Blume–Capel model on the square lattice, with J₁, J₃ and D

The infinite square lattice consists of the integer points (x, y), with metric R² = x² + y². Each site has a spin S = 0 or ±1, and H = Σ J SᵢSⱼ + Σ D Sᵢ², counting each pair once, with couplings labelled by symmetry class.

class | R² | example | pairs per site
1 | 1 | (0,0) to (1,0) | 2
3 | 4 | (0,0) to (2,0) | 2

Bound the ground-state energy per site, E₀, for (J₁, J₃, D) = (−2, 1, 2), (2, 1, 3) and (−3, 2, −1).

With spatial averages Q = ⟨S²⟩ and C = ⟨SᵢSⱼ⟩, the energy per site is E = 2J₁C₁ + 2J₃C₃ + DQ. An inequality that holds in every state of a small cluster can be averaged over all the cluster's symmetry images. That makes it a linear constraint on these moments in any configuration, periodic or not. Below, a, b, c, … are the values on a cluster's sites, in order, and brackets give the classes of their pairs. Each step adds a constraint that the last optimum violates, and minimizes E again. The steps were picked from a wider search, with the final certificate known.

For (−2, 1, 2), E = 2Q − 4C₁ + 2C₃. Term by term, E ≥ −6 at the moments (Q, C₁, C₃) = (0, 1, −1).
On the pair a (0,0), b (1,0) [in class 1], the integer N = a−b has ⟨N⟩ = 0 and ⟨N²⟩ = 2Q − 2C₁, so N(N−1) ≥ 0 gives L₁ = Q − C₁ ≥ 0. It was −1 at the last optimum; now linear programming gives E ≥ −4 at (1, 1, −1).
On the straight row a (0,0), b (1,0), c (2,0) [ab, bc in class 1; ac in 3], (a−2b+c)(a−2b+c−1) ≥ 0 gives L₂ = 3Q − 4C₁ + C₃ ≥ 0. It was −2; now E ≥ −2 at (1, 1/2, −1).
On the sites of L₂, a² + c² − ab + 2ac − bc ≥ 0 in all 3³ states, so L₃ = Q − C₁ + C₃ ≥ 0. It was −1/2; now E ≥ −4/3 at (1, 2/3, −1/3).
On the sites of L₂, −ab + ac − bc ≥ −1 in all 3³ states, so L₄ = 1 − 2C₁ + C₃ ≥ 0. It was −2/3; now E ≥ −4/5 at (3/5, 2/5, −1/5).
On the sites of L₂, a² + 2b² + c² − 3ab + 2ac − 3bc ≥ 0 in all 3³ states, so L₅ = 2Q − 3C₁ + C₃ ≥ 0. It was −1/5; now E ≥ −2/3 at (2/3, 1/3, −1/3).
The certificate is E + 2/3 = (2/3)L₃ + (2/3)L₄ + (2/3)L₅, in which no term is negative. From above, a search of periodic cells suggests S = −1 where x − y ≡ 0, 1 mod 6; S = +1 for 3, 4; otherwise S = 0 (6-site cell). Per cell SᵢSⱼ sums to 4 over 12 and −4 over 12 pairs, which matches the optimum, so E₀ = −2/3.
Relative to the ordering energy (a uniformly random configuration’s energy minus this one’s), 4/3 + 2/3 = 2, the gap went 267%, 167%, 67%, 33%, 6.7%, 0, and dropping one constraint reopens it to 17% (L₃), 17% (L₄) or 6.7% (L₅). For general couplings the multipliers are (4J₁ + 8J₃ + D)/3 on L₃, (2J₃ − 2J₁ − 2D)/3 on L₄ and (D − 2J₁ − 4J₃)/3 on L₅. Varying J₃ alone, the proof holds for 3/4 ≤ J₃ ≤ 3/2. Below 3/4 the structure is beaten by S = −1 everywhere, with moments (1, 1, 1). Above 3/2 it is beaten by S = −1 where x − y ≡ 0, 1 mod 4; otherwise S = +1 (4-site cell), with moments (1, 0, −1).

For (2, 1, 3), E = 3Q + 4C₁ + 2C₃. With L₁ to L₅, E ≥ −6 at (0, −1, −1).
On the sites of L₁, a² + b² + 2ab ≥ 0 in all 3² states, so L₆ = Q + C₁ ≥ 0. It was −1; now E ≥ −3 at (1, −1, −1).
On the sites of L₂, a² + 2b² + c² + 3ab + 2ac + 3bc ≥ 0 in all 3³ states, so L₇ = 2Q + 3C₁ + C₃ ≥ 0. It was −2; now E ≥ −2/5 at (4/5, −1/5, −1).
On (0,0), (2,0) [in class 3], a² + b² + 2ab ≥ 0 in all 3² states, so L₈ = Q + C₃ ≥ 0. It was −1/5; now E ≥ −1/3 at (1, −1/3, −1).
On the sites of L₂, a² + c² + ab + 2ac + bc ≥ 0 in all 3³ states, so L₉ = Q + C₁ + C₃ ≥ 0. It was −1/3; now E ≥ 0 at (0, 0, 0).
The certificate is E = L₇ + L₉. Take S = −1 where x − y ≡ 0 mod 3; S = +1 for 2; otherwise S = 0 (3-site cell). Per cell SᵢSⱼ sums to −2 over 6 and −2 over 6 pairs, and the moments are (2/3, −1/3, −1/3), so E₀ = 0.
Relative to the ordering energy, 2, the gap went 300%, 150%, 20%, 17%, 0, and dropping one constraint reopens it to 50% (L₇) or 17% (L₉). The simpler choice of S = −1 where x + y ≡ 0 mod 2; otherwise S = +1 (2-site √2×√2 cell) has moments (1, −1, 1), so the certificate's nonzero term is L₉ = 1, and it lies 1 above the lower bound.

For (−3, 2, −1), E = −Q − 6C₁ + 4C₃. With L₁ to L₉, E ≥ −5 at (1, 0, −1).
The certificate is E + 5 = 3L₄ + (1 − Q) + (1 + C₃). Take S = −1 where x − y ≡ 0, 1 mod 4; otherwise S = +1 (4-site cell). Per cell SᵢSⱼ sums to 0 over 8 and −8 over 8 pairs, which matches the optimum, so E₀ = −5.
Relative to the ordering energy, −2/3 + 5 = 13/3, dropping one constraint reopens the gap to 23% (L₄). As C₁ = −(1/2)L₄ + (1/2)(1 + C₃), any configuration within ε of E₀ has −(1/6)ε ≤ C₁ ≤ (1/2)ε.

The searches whose results were kept took 0.2 s.